Is there a gap in a chain of 4 species with biased exchange?

Each site of an infinite chain has the states |0⟩, |1⟩, |2⟩, |3⟩, and H = Σhᵢ, where hᵢ acts on 2 consecutive sites as P₁ + P₂ + P₃ + P₄ + P₅ + P₆, with orthogonal projectors on
P₁: 2|01⟩ − 3|10⟩
P₂: |02⟩ − 4|20⟩
P₃: 2|03⟩ − 3|30⟩
P₄: |12⟩ − 4|21⟩
P₅: 2|13⟩ − 3|31⟩
P₆: |23⟩ − 2|32⟩
Bound Δ, the infimum of the positive spectrum over all finite defects and domain walls between zero-energy states.

All bounds are rounded outwards (lower ones down, upper ones up). The factor after “at least” comes from the printed bounds, and is rounded down.

The moves conserve the counts N(1), N(2) and N(3). Up to period 3, the repeating patterns on which no term acts are 0, 1, 2 and 3.

Upper bounds. H maps a finite defect in such patterns only to other shapes and positions of it, and any positive level among these is at least Δ (z is the Bloch phase per step, tried at ±1). A search of hundreds of defects for low levels gave these examples:
- …000 2 000… only hops, in steps of 1. On it 17H = 17 − 4z − 4z⁻¹. At z = 1 this is 9/17.
- …222 3 222… only hops, in steps of 1. On it 5H = 5 − 2z − 2z⁻¹. At z = 1 this is 1/5.
- …000 1 000… only hops, in steps of 1. On it 13H = 13 − 6z − 6z⁻¹. At z = 1 this is 1/13.

On 3 sites, h₁+h₂ splits the strings on which it acts into connected classes:
001 010 100 (and 5 more with this spectrum): [[4,−6,0], [−6,13,−6], [0,−6,9]]/13, eigenvalues 0, 7/13, 19/13
002 020 200 (and 3 more with this spectrum): [[1,−4,0], [−4,17,−4], [0,−4,16]]/17, eigenvalues 0, 13/17, 21/17
012 021 102 120 201 210: [[81,−52,−102,0,0,0], [−52,221,0,0,−52,0], [−102,0,166,−52,0,0], [0,0,−52,221,0,−52], [0,−52,0,0,276,−102], [0,0,0,−52,−102,361]]/221, eigenvalues 0, 13/17 (×2), 21/17 (×2), 2
013 031 103 130 301 310: [[8,−6,−6,0,0,0], [−6,13,0,0,−6,0], [−6,0,13,−6,0,0], [0,0,−6,13,0,−6], [0,−6,0,0,13,−6], [0,0,0,−6,−6,18]]/13, eigenvalues 0, 7/13 (×2), 19/13 (×2), 2
023 032 203 230 302 320 (and 1 more with this spectrum): [[286,−442,−260,0,0,0], [−442,1224,0,0,−510,0], [−260,0,1380,−510,0,0], [0,0,−510,986,0,−442], [0,−510,0,0,830,−260], [0,0,0,−442,−260,1924]]/1105, characteristic polynomial x(x − 2)(221x² − 442x + 168)², eigenvalues 0, 0.510 (×2), 1.49 (×2), 2
223 232 322 (and 1 more with this spectrum): [[1,−2,0], [−2,5,−2], [0,−2,4]]/5, eigenvalues 0, 3/5, 7/5

Lower bounds. Let εₘ be the least nonzero level of m consecutive terms with open ends. Terms more than 1 apart commute, so their products are ≥ 0, and ‖h‖ ≤ 1. Squaring the block and adding its translates, as Knabe did, then gives Δ ≥ (mεₘ − 1)/(m − 1). Gosset and Mozgunov's weights j(m + 1 − j) on the terms give (35/32)(ε₅ − 1/7) at m = 5. A semidefinite program also finds a γ for which H² − γH splits into positive m-term pieces and positive distant products, so Δ ≥ γ.
m | largest matrix | εₘ ≥ | in the class of | Knabe | Gosset–Mozgunov | unknowns in the program | γ | seconds
2 | 6 | 0.5102 | 023 | 0.0204 | 0.0204 | 6 | 0.0769230 | 0.04
3 | 24 | 0.3232 | 0233 | none | 0.0322 | – | not run | 0.01
4 | 60 | 0.2352 | 02333 | none | 0.0419 | – | not run | 0.04
5 | 180 | 0.1874 | 023333 | none | 0.0487 | – | not run | 0.2

A short certificate, checked exactly, is M = {h₁,h₂} + ΣᵢΣ_P aᵢ(P) Pᵢ ≥ 0, where h = ΣP:
projector | a₁, a₂ | 1 − Σa
P₁, P₃, P₅ | 6/13, 6/13 | 1/13
P₂, P₄ | 2/3, 10/39 | 1/13
P₆ | 1/3, 23/39 | 1/13
The anticommutators have total weight 1 at distance 1, as in H², and farther terms commute and have products ≥ 0. So the translates of M add up to at most H² − (1/13)H, and Δ ≥ 1/13. On each class of connected states on which a term acts, M is
001 010 100 (and 5 more with this spectrum): [[24,−60,36], [−60,150,−90], [36,−90,54]]/169, eigenvalues 0 (×2), 228/169
002 020 200 (and 3 more with this spectrum): [[170,−836,624], [−836,4410,−4264], [624,−4264,7072]]/11271, eigenvalues 0, 0.119, 0.914
012 021 102 120 201 210: eigenvalues 0, 0.0860, 0.119, 0.755, 0.914, …
013 031 103 130 301 310: [[80,−84,−84,36,36,0], [−84,150,36,0,−114,36], [−84,36,150,−114,0,36], [36,0,−114,150,36,−144], [36,−114,0,36,150,−144], [0,36,36,−144,−144,270]]/169, eigenvalues 0 (×3), 228/169 (×2), 38/13
023 032 203 230 302 320 (and 1 more with this spectrum): eigenvalues 0, 0.0107, 0.0126, 1.49, 1.51, …
223 232 322 (and 1 more with this spectrum): [[115,−308,156], [−308,837,−442], [156,−442,260]]/975, characteristic polynomial x(24375x² − 30300x + 749), eigenvalues 0, 0.0252, 1.22

The certificate meets the last defect's level, so Δ = 1/13 exactly. The level ε₅ exceeds Δ by a factor of at least 2.4.